Spectral gap of a quantum graph with nine vertices and twelve wires

The wires are AB, BD, CD, CF, DG, EF of length 1; AC, AF, BE, CG, EH, GI of length 2. The Hamiltonian is −d²/dx², with ψ continuous and outgoing slopes that add up to zero at each vertex, so λ₁ = 0. Bound the gap λ₂. Which wire's length matters most?

Bounds are rounded outwards (lower ones down, upper ones up). Percentages and ratios come from the printed bounds.

Cutting EH or GI disconnects the graph, so rearrangement compares it only with an interval of the same length 18 (Nicaise): λ₂ ≥ π²/324 ≥ 0.0304.

From above, take ψ linear on each wire, with A = −1, B = −1, C = 1, D = 2, E = −5, F = −2, G = 5, H = −8, I = 9.

wire | ℓ | ∫ψ′² | ∫ψ | ∫ψ²
AB | 1 | 0 | −1 | 1
AC | 2 | 2 | 0 | 2/3
AF | 2 | 1/2 | −3 | 14/3
BD | 1 | 9 | 1/2 | 1
BE | 2 | 8 | −6 | 62/3
CD | 1 | 1 | 3/2 | 7/3
CF | 1 | 9 | −1/2 | 1
CG | 2 | 8 | 6 | 62/3
DG | 1 | 9 | 7/2 | 13
EF | 1 | 9 | −7/2 | 13
EH | 2 | 9/2 | −13 | 86
GI | 2 | 8 | 14 | 302/3
all | 18 | 68 | −3/2 | 794/3

With its mean removed, λ₂ ≤ 68/(794/3 − (−3/2)²/18) = 1632/6349 ≤ 0.2571.

On all such functions, ∫ψ′² − 0.24∫ψ² has the diagonal (1.6, 2.18, 2.52, 2.76, 1.6, 2.18, 1.6, 0.34, 0.34) and the off-diagonals −1.04 for ℓ = 1 and −0.58 for ℓ = 2. Of its pivots 1.60, 1.50, 2.22, 1.28, 1.18, −2.18, 2.09, 0.201, 0.047, one is negative, so these functions' gap exceeds 0.24. The rest of a general ψ vanishes at the vertices, adds its energy without a cross term, and costs at least π²/4. By Cauchy–Schwarz, 1/λ₂ ≤ 1/0.24 + 4/π², so λ₂ ≥ 0.2187. Dividing the wires into equal elements, the same two arguments give:

length | nodes | lower | upper | width/upper | time
1 | 15 | 0.2364 | 0.2423 | 2.4% | 2 ms
1/2 | 33 | 0.2372 | 0.2387 | 0.63% | 2 ms
1/4 | 69 | 0.23741 | 0.23778 | 0.16% | 3 ms
1/8 | 141 | 0.237466 | 0.237556 | 0.038% | 10 ms

On a wire of length ℓ, a solution of energy k² is fixed by its end values, which allows an exact count. The number of levels below k² is Σ⌊kℓ/π⌋ plus the number of negative Gaussian pivots of the vertex matrix with diagonal Σ cot kℓ and off-diagonals −1/sin kℓ.

Here every kℓ is below π, so only the pivots count.

k | pivots, A to I | count
0.48732 | 3.24, 3.05, 4.47, 2.54, 2.32, −5.39, 4.03, 0.367, 1.2×10⁻⁵ | 1
0.48733 | 3.24, 3.05, 4.47, 2.54, 2.32, −5.39, 4.03, 0.367, −6.3×10⁻⁵ | 2

The count alone gives 0.2374807 ≤ λ₂ ≤ 0.2374906, and its lower bound is 7.8 times the first one.

Shortening a wire cannot lower λ₂. Here each in turn loses a length of 1/2.

wire | trial ψ at its vertices | new λ₂ ≥ | new λ₂ ≤ | change of midpoint
BE | −1, −5 | 0.24886 | 0.24887 | +4.8%
CG | 1, 5 | 0.25034 | 0.25035 | +5.4%
GI | 5, 9 | 0.26579 | 0.26580 | +12%
BD | −1, 2 | 0.25224 | 0.25225 | +6.2%
CF | 1, −2 | 0.25562 | 0.25563 | +7.6%
DG | 2, 5 | 0.26030 | 0.26031 | +9.6%
EF | −5, −2 | 0.25489 | 0.25490 | +7.3%
EH | −5, −8 | 0.26065 | 0.26066 | +9.8%
AC | −1, 1 | 0.23917 | 0.23918 | +0.71%
AF | −1, −2 | 0.23911 | 0.23912 | +0.69%
CD | 1, 2 | 0.24047 | 0.24048 | +1.3%
AB | −1, −1 | 0.23774 | 0.23775 | +0.11%

Among these, the largest rise is 12%, for GI.